Ground-space overlaps and the gap of a 4-state chain with a matrix-product ground state

On an infinite chain with the states |0⟩, |1⟩, |2⟩, |3⟩, Ω has amplitudes ⋯A(s₁)A(s₂)⋯, where
A(0) = [[0,0], [1,0]]
A(1) = [[1,0], [1,−1]]
A(2) = [[1,−1], [0,0]]
A(3) = [[0,1], [0,0]]
In H = Σhᵢ, each h projects 2 adjacent sites on the kernel of their density matrix in Ω. Bound the bulk gap Δ.

All bounds are rounded outwards (lower ones down, upper ones up). Percentages come from the printed bounds.

The entries of A(s₁)A(s₂) give the 2-site states that occur in Ω:
(1,1): |11⟩ + |12⟩ − |20⟩ + |22⟩ + |30⟩ + |31⟩
(1,2): −|12⟩ + |13⟩ + |21⟩ − |22⟩ + |23⟩ − |31⟩
(2,1): |01⟩ + |02⟩ − |10⟩ + |12⟩
(2,2): −|02⟩ + |03⟩ + |11⟩ − |12⟩ + |13⟩
They span 4 of 16 dimensions. Products of length 1 span all 2×2 matrices and 2 sites have exactly 4 zero-energy states. So on any longer stretch those differ only by their end indices, and Ω is the infinite chain's only one.

Lower bounds. Let εₘ be the least nonzero level of m consecutive terms with open ends. Terms more than 1 apart commute, so their products are ≥ 0, and ‖h‖ ≤ 1. Squaring the block and adding its translates, as Knabe did, then gives Δ ≥ (mεₘ − 1)/(m − 1). Gosset and Mozgunov's weights j(m + 1 − j) on the terms give (25/21)(ε₄ − 1/5) at m = 4. A semidefinite program also finds a γ for which H² − γH splits into positive m-term pieces and positive distant products, so Δ ≥ γ.
m | largest matrix | εₘ ≥ | Knabe | Gosset–Mozgunov | unknowns in the program | γ | seconds
2 | 61 | 0.5335 | 0.067 | 0.067 | 48 | 0.226 | 0.08
3 | 253 | 0.4652 | 0.1978 | 0.229 | 1656 | 0.3342 | 5
4 | 1021 | 0.4248 | 0.233 | 0.267 | – | not run | 1

The transfer map E(X) = ΣA(s)XA(s)ᵀ is [[2,−1,−1,2], [1,−1,0,0], [1,0,−1,0], [2,−1,−1,1]] on X₁₁,X₁₂,X₂₁,X₂₂. From (x + 1)²x(x − 3) = 0 its top eigenvalue is λ = 3, with left eigenvector L = [[2,−1], [−1,2]] and right R = [[4,1], [1,3]]. The next in modulus is −1, so the correlation length is 0.910.

Inner products of n-site ground states are entries of Eⁿ:
E²: [[6,−3,−3,6], [1,0,−1,2], [1,−1,0,2], [4,−2,−2,5]]
E³: [[18,−9,−9,18], [5,−3,−2,4], [5,−2,−3,4], [14,−7,−7,13]]
E⁴: [[54,−27,−27,54], [13,−6,−7,14], [13,−7,−6,14], [40,−20,−20,41]]
E⁵: [[162,−81,−81,162], [41,−21,−20,40], [41,−20,−21,40], [122,−61,−61,121]]
They fix δ = ‖G_XY G_YZ − G_XYZ‖, where G projects on the zero-energy states of adjacent stretches X, Y, Z. Following Fannes, Nachtergaele and Werner, cover the chain by blocks XY of m terms, s = |X| = |Z| sites apart. Each is at least εₘ(1 − G), and those projectors add up to an operator with gap at least 1 − 2δ. Averaging over the s placements gives Δ ≥ (s/m)εₘ(1 − 2δ):
2+1+2 sites: δ ≤ 0.429, Δ ≥ (2/2)·0.5335·0.142 ≥ 0.0757
2+2+2 sites: δ ≤ 0.137, Δ ≥ (2/3)·0.4652·0.726 ≥ 0.225
3+2+3 sites: δ ≤ 0.135, Δ ≥ (3/4)·0.4248·0.73 ≥ 0.232
Nachtergaele's martingale method instead sorts an excitation by the leftmost site Z at which it leaves the ground space. If YZ has n sites and m terms, X is infinite and δ√n < 1, then Δ ≥ εₘ(1 − δ√n)²/m:
∞+2+1 sites: δ ≤ 0.137, δ√3 ≤ 0.238, Δ ≥ 0.5335·0.762²/2 ≥ 0.154
∞+3+1 sites: δ ≤ 0.0449, δ√4 ≤ 0.09, Δ ≥ 0.4652·0.91²/3 ≥ 0.128
∞+4+1 sites: δ ≤ 0.015, δ√5 ≤ 0.034, Δ ≥ 0.4248·0.966²/4 ≥ 0.0991

One site has density matrix [[8,2,−3,−1], [2,12,1,4], [−3,1,10,−4], [−1,4,−4,6]]/36. A single mode Σₓe^(ikx)(Oₓ − ⟨O⟩)Ω is orthogonal to Ω, so Δ is at most its energy f/S, where f and S are the Fourier sums over all x of ⟨O₀†HOₓ⟩ and of the connected Cₓ = ⟨O₀†Oₓ⟩. The 9 best distinct bounds from the |s⟩⟨t|, with k the best multiple of π/2 or π/3 for each O:
O | ⟨O⟩ | C₀, C₁, C₂ | f | k | S | Δ ≤
|0⟩⟨0| | 2/9 | 14/81, −4/81, 0 | 0.224 − (131/1503) cos k | π | 22/81 | 1.15
|0⟩⟨1| | 1/18 | 107/324, −25/324, 1/36 | 301/668 − (39/668) cos k | π | 46/81 | 0.897
|1⟩⟨0| | 1/18 | 71/324, −25/324, 1/36 | 362/1503 − (601/9018) cos k | π | 37/81 | 0.674
|1⟩⟨2| | 1/36 | 359/1296, −25/1296, 19/1296 | 1711/6012 + (137/4509) cos k | π | 233/648 | 0.707
|1⟩⟨3| | 1/9 | 25/162, −5/162, 1/108 | 0.219 − (134/4509) cos k | π | 79/324 | 1.03
|2⟩⟨1| | 1/36 | 431/1296, −25/1296, 19/1296 | 0.474 − (79/18036) cos k | π | 269/648 | 1.16
|2⟩⟨2| | 5/18 | 65/324, 5/324, −5/324 | 0.270 + (322/4509) cos k | 2π/3 | 40/189 | 1.11
|2⟩⟨3| | −1/9 | 25/162, −1/81, 0 | 992/4509 − (13/1503) cos k | π | 29/162 | 1.28
|3⟩⟨3| | 1/6 | 5/36, −1/36, 1/108 | 1229/6012 − (15/668) cos k | π | 2/9 | 341/334
Optimizing a plane wave of one tensor that replaces the A's on 1, 2, 3, 4 sites (12, 48, 192, 768 parameters, 4 s) gives Δ ≤ 0.346, 0.3412, 0.3411, 0.3411 at k = π.

So 0.3342 ≤ Δ ≤ 0.3411, a width of 2.0% of the upper bound. Overlapping blocks reach 68% of the upper bound, and the martingale method 45%.